Three quarks of masses 1, 1 and 15 with linear forces alone

In the 3D continuum (ħ = 1), with no exchange symmetry imposed, H = p₁²/2 + p₂²/2 + p₃²/30 + Σ rᵢⱼ. Bound the lowest energy E at zero total momentum.

Final and intermediate bounds are rounded outwards (lower ones down, upper ones up), with their coefficients rounded in the safe direction. Gaps come from the printed numbers.

1. Sharing the kinetic energy. Each of these momenta is conjugate to its pair's separation, and is squared using p₁ + p₂ + p₃ = 0:
k₁₂ = p₁/2 − p₂/2, k₁₂² = p₁²/2 + p₂²/2 − p₃²/4
k₁₃ = 3p₁/4 − p₃/4, k₁₃² = 3p₁²/4 − 3p₂²/16 + p₃²/4
k₂₃ = 3p₂/4 − p₃/4, k₂₃² = −3p₁²/16 + 3p₂²/4 + p₃²/4
The kinetic energy is at least 0.592k₁₂² + 0.362k₁₃² + 0.362k₂₃², term by term:
p₁²: (1/2)·0.592 + (3/4)·0.362 − (3/16)·0.362 ≤ 1/2
p₂²: (1/2)·0.592 − (3/16)·0.362 + (3/4)·0.362 ≤ 1/2
p₃²: −(1/4)·0.592 + (1/4)·0.362 + (1/4)·0.362 ≤ 1/30

2. The pairs. H is at least the sum of three pair Hamiltonians, each its ak² plus its potential. If φu > 0 and Q = r(h − ε)(φu)/φ ≥ 0, then h ≥ ε, by Barta's inequality. The polynomial u is the series solution of Q = 0, cut off and rounded down.
As 0.592 ≥ 1/1.69, pair 12 is at least h/1.69, with h = −∇² + 1.69r.
ε = 3.22, φ = exp(−2.3r): Q = −ru″ − (2 − 4.6r)u′ + (4.6 − 8.51r + 1.69r²)u.
Then u = 1 + 2.3r + 2.10r² + 0.924r³ gives Q ≥ 0.05r + 0.009r² + 3.017r³ − 4.315r⁴ + 1.561r⁵ ≥ 0, as 4.315² ≤ 4·3.017·1.561.
As 0.362 ≥ 1/2.77, pairs 13 and 23 are each at least h/2.77, with h = −∇² + 2.77r.
ε = 4.48, φ = exp(−2.7r): Q = −ru″ − (2 − 5.4r)u′ + (5.4 − 11.77r + 2.77r²)u.
Then u = 1 + 2.7r + 2.89r² + 1.48r³ gives Q ≥ 0.05r + 0.049r² + 5.431r³ − 9.415r⁴ + 4.099r⁵ ≥ 0, as 9.415² ≤ 4·5.431·4.099.
So E ≥ 3.22/1.69 + 4.48/2.77 + 4.48/2.77 ≥ 5.139.

3. A Gaussian. Take ψ = exp(−(r₁₂² + 3r₁₃² + 3r₂₃²)/2), and read its coefficients as conductances, with Laplacian
L = [4, −1, −3; −1, 4, −3; −3, −3, 6].
With node 3 grounded, its inverse is [4, 1; 1, 4]/15.
The resistances Rᵢⱼ are 6 (12), 4 (13) and 4 (23), over 15. Each component of rᵢⱼ has the variance Rᵢⱼ/2, so ⟨r⟩ = 2√(R/π) and ⟨1/r⟩ = 2/√(πR), while ⟨pᵢ²⟩ = 3Lᵢᵢ/2. The kinetic energy is (3/4)(4 + 4 + 6/15) = 6.3, and Σ⟨r⟩ = 2(√6 + √4 + √4)/√(15π) ≤ 1.8791.

4. The upper bound. Stretching that state by t gives ⟨H⟩ ≤ 6.3/t² + 1.8791t. At t = 1.9, E ≤ 5.316.

Result: 5.139 ≤ E ≤ 5.316. The gap is 10.1% of the trial state's kinetic energy, 6.3/1.9² ≈ 1.75. Exact pair levels, which guided each ε, would give 5.293, and a basis of Gaussians gives 5.303 (both uncertified).

Second case. With no exchange symmetry imposed, H = p₁²/2 + p₂²/2 + p₃²/30 + Σ (rᵢⱼ − 1/(4rᵢⱼ)).

1. Sharing the kinetic energy. As in the last case.

2. The pairs.
As 0.592 ≥ 1/1.69, pair 12 is at least h/1.69, with h = −∇² − 0.4225/r + 1.69r.
ε = 2.79, φ = exp(−2.4r): Q = −ru″ − (2 − 4.8r)u′ + (4.3775 − 8.55r + 1.69r²)u.
Then u = 1 + 2.18r + 1.90r² + 0.800r³ gives Q ≥ 0.0175 + 0.05695r + 0.00825r² + 2.461r³ − 3.629r⁴ + 1.352r⁵ ≥ 0, as 3.629² ≤ 4·2.461·1.352.
As 0.362 ≥ 1/2.77, pairs 13 and 23 are each at least h/2.77, with h = −∇² − 0.6925/r + 2.77r.
ε = 3.65, φ = exp(−2.8r): Q = −ru″ − (2 − 5.6r)u′ + (4.9075 − 11.49r + 2.77r²)u.
Then u = 1 + 2.453r + 2.380r² + 1.076r³ gives Q ≥ 0.0015 + 0.0048975r + 0.00888r² + 2.8058r³ − 5.7707r⁴ + 2.9805r⁵ ≥ 0, as 5.7707² ≤ 4·2.8058·2.9805.
So E ≥ 2.79/1.69 + 3.65/2.77 + 3.65/2.77 ≥ 4.286.

3. A Gaussian. Take ψ = exp(−(r₁₂² + 3r₁₃² + 3r₂₃²)/2), and read its coefficients as conductances, with Laplacian
L = [4, −1, −3; −1, 4, −3; −3, −3, 6].
With node 3 grounded, its inverse is [4, 1; 1, 4]/15.
The resistances Rᵢⱼ are 6 (12), 4 (13) and 4 (23), over 15. The kinetic energy is (3/4)(4 + 4 + 6/15) = 6.3, Σ⟨1/r⟩ = 2√(15/π)·(1/√6 + 1/√4 + 1/√4) ≥ 6.1543, and Σ⟨r⟩ = 2(√6 + √4 + √4)/√(15π) ≤ 1.8791.

4. The upper bound. Stretching that state by t gives ⟨H⟩ ≤ 6.3/t² + 1.8791t − 1.5385/t. At t = 1.74, E ≤ 4.467.

Result: 4.286 ≤ E ≤ 4.467. The gap is 8.7% of the trial state's kinetic energy, 6.3/1.74² ≈ 2.08. Exact pair levels would give 4.413, and a basis of Gaussians gives 4.433 (both uncertified).